The scattering length of the potential r²e^(−r) + 12e^(−2r) in the s wave, bounded by its Born series

In the continuum in three dimensions, H = −∇² + g v(r) (ħ = 1, mass ½), with v(r) = r²e^(−r) + 12e^(−2r). At zero energy and ℓ = 0 the radial function R approaches 1 − a/r. How tightly do N Born terms confine a at g = −0.101 and g = 0.5, and what changes with v multiplied by e^(−r)?

Bounds are rounded outwards (lower ones down, upper ones up), as is the limit on the eigenvalues x, but coefficients in formulas go to the nearest. Percentages, except shares of μ, come from the printed numbers.

Expand r R = Σ(−g)ⁿfₙ from the free solution f₀ = r. Later orders are bounded and solve −fₙ₊₁″ = v fₙ with fₙ₊₁(0) = 0. Then a = m₀g − m₁g² + m₂g³ − …, with mₙ = fₙ₊₁(∞).

v f₀ = r³e^(−r) + 12r e^(−2r)
f₁ = 27 − (24 + 18r + 6r² + r³)e^(−r) − (3 + 3r)e^(−2r)
m₀ = 27
v f₁ = 27r²e^(−r) + (324 − 24r² − 18r³ − 6r⁴ − r⁵)e^(−2r) − (288 + 216r + 75r² + 15r³)e^(−3r) − (36 + 36r)e^(−4r)
f₂ = 15683/108 − (162 + 108r + 27r²)e^(−r) − (333/8 − 477r/8 − 81r²/2 − 57r³/4 − 11r⁴/4 − r⁵/4)e^(−2r) + (1486/27 + 346r/9 + 35r²/3 + 5r³/3)e^(−3r) + (27/8 + 9r/4)e^(−4r)
m₁ = 15683/108 ≈ 145.2130
m₂ ≈ 842.2949, m₃ ≈ 4946.239, m₄ ≈ 29118.57, m₅ ≈ 171514.2, m₆ ≈ 1010374

These are moments of a positive measure μ on the eigenvalues x of the Birman–Schwinger kernel K = √v (−∇²)⁻¹ √v, and a = ∫ g dμ/(1 + gx). Here Tr K = 9 and Tr K² = 443/12 ≈ 36.917, which exceeds each x², so 0 < x < 1/0.164. For g > −0.164, Jensen's inequality for dμ shows that 27g/(1 + 15683g/2916) is below a for repulsion and above it for attraction. For x dμ it gives a ≤ 27g − (15683g²/108)/(1 + 5.80041g). For (1 − 0.164x)dμ, whose mean is (m₁ − 0.164m₂)/(m₀ − 0.164m₁) ≈ 2.22180, it gives a ≥ 5.01093g/(1 + 2.22180g) + 21.9891g/(1 + 250g/41). With m₀m₂ − m₁² ≈ 1655.2, m₀m₃ − m₁m₂ ≈ 11236 and m₁m₃ − m₂² ≈ 8797.2, the two-point Gauss rule sharpens the first formula to (27g + 38.0808g²)/(1 + 6.78866g + 5.31504g²). Decimals are shown rounded, while these formulas, the Born sums and the bounds use unrounded ones. The tables use such rules for N moments, fixing nodes at the ends of the range as needed (Radau, Lobatto), and gaps are relative to a as found by direct integration.

At g = −0.101 the sector has no bound state, since 0.101 < 0.164:
N | Born sum | lower | upper | gap
1 | −2.727 | −7.10 | −2.72 | 69%
2 | −4.208 | −6.59 | −5.96 | 9.9%
3 | −5.076 | −6.434 | −6.303 | 2.1%
4 | −5.591 | −6.375 | −6.3449 | 0.47%
5 | −5.897 | −6.3484 | −6.346357 | 0.032%
6 | −6.079 | −6.346507 | −6.3464174 | 0.0014%
Direct integration (uncertified) gives −6.3464185, so the four-term sum misses by 12% and the Gauss rule by 0.024%.

At g = 0.5 the series diverges, its radius being below m₀/m₁ ≈ 0.1859:
N | Born sum | lower | upper | gap
1 | 13.50 | 3.33 | 13.50 | 252%
2 | −22.80 | 3.65 | 4.54 | 22%
3 | 82.48 | 3.90 | 4.20 | 7.4%
4 | −226.7 | 4.022 | 4.117 | 2.4%
5 | 683.3 | 4.0265 | 4.0373 | 0.27%
6 | −1997 | 4.03488 | 4.0366 | 0.043%
7 | 5897 | 4.034921 | 4.035026 | 0.0026%
Direct integration (uncertified) gives 4.035014, so the upper bound has 86% of the slack at N = 4.

With v multiplied by e^(−r):
v f₀ = r³e^(−2r) + 12r e^(−3r)
f₁ = 59/36 − (3/4 + 9r/8 + 3r²/4 + r³/4)e^(−2r) − (8/9 + 4r/3)e^(−3r)
m₀ = 59/36 ≈ 1.638889
v f₁ = 59r²e^(−2r)/36 + 59e^(−3r)/3 − (3r²/4 + 9r³/8 + 3r⁴/4 + r⁵/4)e^(−4r) − (9 + 27r/2 + 89r²/9 + 13r³/3)e^(−5r) − (32/3 + 16r)e^(−6r)
f₂ = 544045747/345600000 − (59/96 + 59r/72 + 59r²/144)e^(−2r) − 59e^(−3r)/27 + (315/4096 + 477r/2048 + 81r²/256 + 57r³/256 + 11r⁴/128 + r⁵/64)e^(−4r) + (6602/9375 + 11039r/11250 + 679r²/1125 + 13r³/75)e^(−5r) + (4/9 + 4r/9)e^(−6r)
m₁ ≈ 1.574206
m₂ ≈ 1.722730, m₃ ≈ 1.926326
Now Tr K = 41/24 ≈ 1.7083 and Tr K² = 7710623/5760000 ≈ 1.3386, so 0 < x < 1/0.86. For g > −0.86, 0.395675g/(1 + 0.325036g) + 1.24321g/(1 + 50g/43) ≤ a ≤ 59g/36 − 1.57421g²/(1 + 1.09435g). At g = −0.101 that is −0.1835932 ≤ a ≤ −0.1835817, around the integrated −0.183587287, a gap of 0.0063% instead of 2.1%. The Gauss rule (59g/36 + 0.538751g²)/(1 + 1.28926g + 0.187221g²) gives a ≤ −0.183587258. Numerically, the largest x is 1/0.8896 instead of 1/0.1697, and its share of μ 83% instead of 90%.